The Neumann gap of a polyomino of 13 squares

· · · · A ·
· · · B C ·
D E F G H I
J · K · L ·
· · M · · ·

With ∂ψ/∂n = 0 on the boundary of these 13 unit squares, the continuum −∇² has λ₁ = 0. Bound λ₂. How good are the upper bounds from its area and moments?

Bounds are rounded outwards (lower ones down, upper ones up). Widths and ratios come from the printed bounds.

Let m be the mean of ψ on a square. Over adjacent pairs, Σ(m − m′)² ≤ ∫|∇ψ|², and the variance within the squares is at most ∫|∇ψ|²/π². Adding the variances between and within them gives 1/λ₂ ≤ 1/a + 1/π², where a is the gap of the squares' graph Laplacian.

Dropping CH leaves a tree. Join every pair of squares by its path. By Cauchy–Schwarz, 13/a is at most the largest total length of the paths through one link.

link | smaller side | sizes | each side's summed distances to it | total length
FG | DEFJKM | 6, 7 | 9, 11 | 6×7 + 7×9 + 6×11 = 171
EF | DEJ | 3, 10 | 3, 21 | 3×10 + 10×3 + 3×21 = 123
BG | ABC | 3, 10 | 3, 20 | 3×10 + 10×3 + 3×20 = 120
GH | HIL | 3, 10 | 2, 21 | 3×10 + 10×2 + 3×21 = 113
DE | DJ | 2, 11 | 1, 31 | 2×11 + 11×1 + 2×31 = 95
BC | AC | 2, 11 | 1, 30 | 2×11 + 11×1 + 2×30 = 93
FK | KM | 2, 11 | 1, 24 | 2×11 + 11×1 + 2×24 = 81
DJ | J | 1, 12 | 0, 42 | 12 + 42 = 54
AC | A | 1, 12 | 0, 41 | 12 + 41 = 53
KM | M | 1, 12 | 0, 35 | 12 + 35 = 47
HI | I | 1, 12 | 0, 32 | 12 + 32 = 44
HL | L | 1, 12 | 0, 32 | 12 + 32 = 44

So a ≥ 13/171 and λ₂ ≥ 0.0754. The full Laplacian has the diagonal (1, 2, 3, 2, 2, 3, 3, 4, 1, 1, 2, 1, 1). With 0.139 taken off it, the pivots are 0.861, 1.86, 1.16, 1.86, 1.32, 2.11, 1.60, 1.66, 0.260, −0.058, 3.67, 0.321, 0.014. Only J's is negative, so a > 0.139 and λ₂ ≥ 0.137. From above, try a bilinear ψ with these corner values:

  ·   ·   ·   · −12 −12   ·
  ·   ·   ·  −8 −10 −11   ·
 19  16   9  −3  −8 −11 −13
 20  18   8   2  −9 −12 −13
 21  21   6   7 −12 −11   ·
  ·   ·   7   7   ·   ·   ·

Summed from A to M, ∫|∇ψ|² = (16 + 156 + 34 + 52 + 444 + 546 + 444 + 60 + 16 + 34 + 100 + 28 + 4)/6 = 967/3, ∫ψ² = (4564 + 1968 + 3616 + 12016 + 6072 + 840 + 942 + 3630 + 5410 + 14416 + 1228 + 4366 + 1642)/36 = 30355/18 and ∫ψ = 5/4. Without its mean, ψ gives λ₂ ≤ 0.192. On triangles of diameter h, Crouzeix–Raviart elements with Liu's correction, and conforming linear ones, give these lower and upper bounds:

h | edges | lower | upper | width/upper | time
1 | 91 | 0.149 | 0.196 | 24% | 6 ms
1/2 | 338 | 0.162 | 0.181 | 10% | 10 ms
1/4 | 1300 | 0.1673 | 0.1747 | 4.2% | 20 ms
1/8 | 5096 | 0.1695 | 0.1725 | 1.7% | 0.1 s (also bounding λ₃ to λ₆)

From the picture's lower left corner, the centroid is (81/26, 63/26), the variances of x and y are 5017/2028 and 2185/2028, and their covariance is 99/169. So 3x + y, less its mean, gives λ₂ ≤ 0.373, which is 2.2 times the table's 0.1725. The disc of equal area (Szegő–Weinberger) gives 1.8412²π/13 ≤ 0.820, or 4.8 times.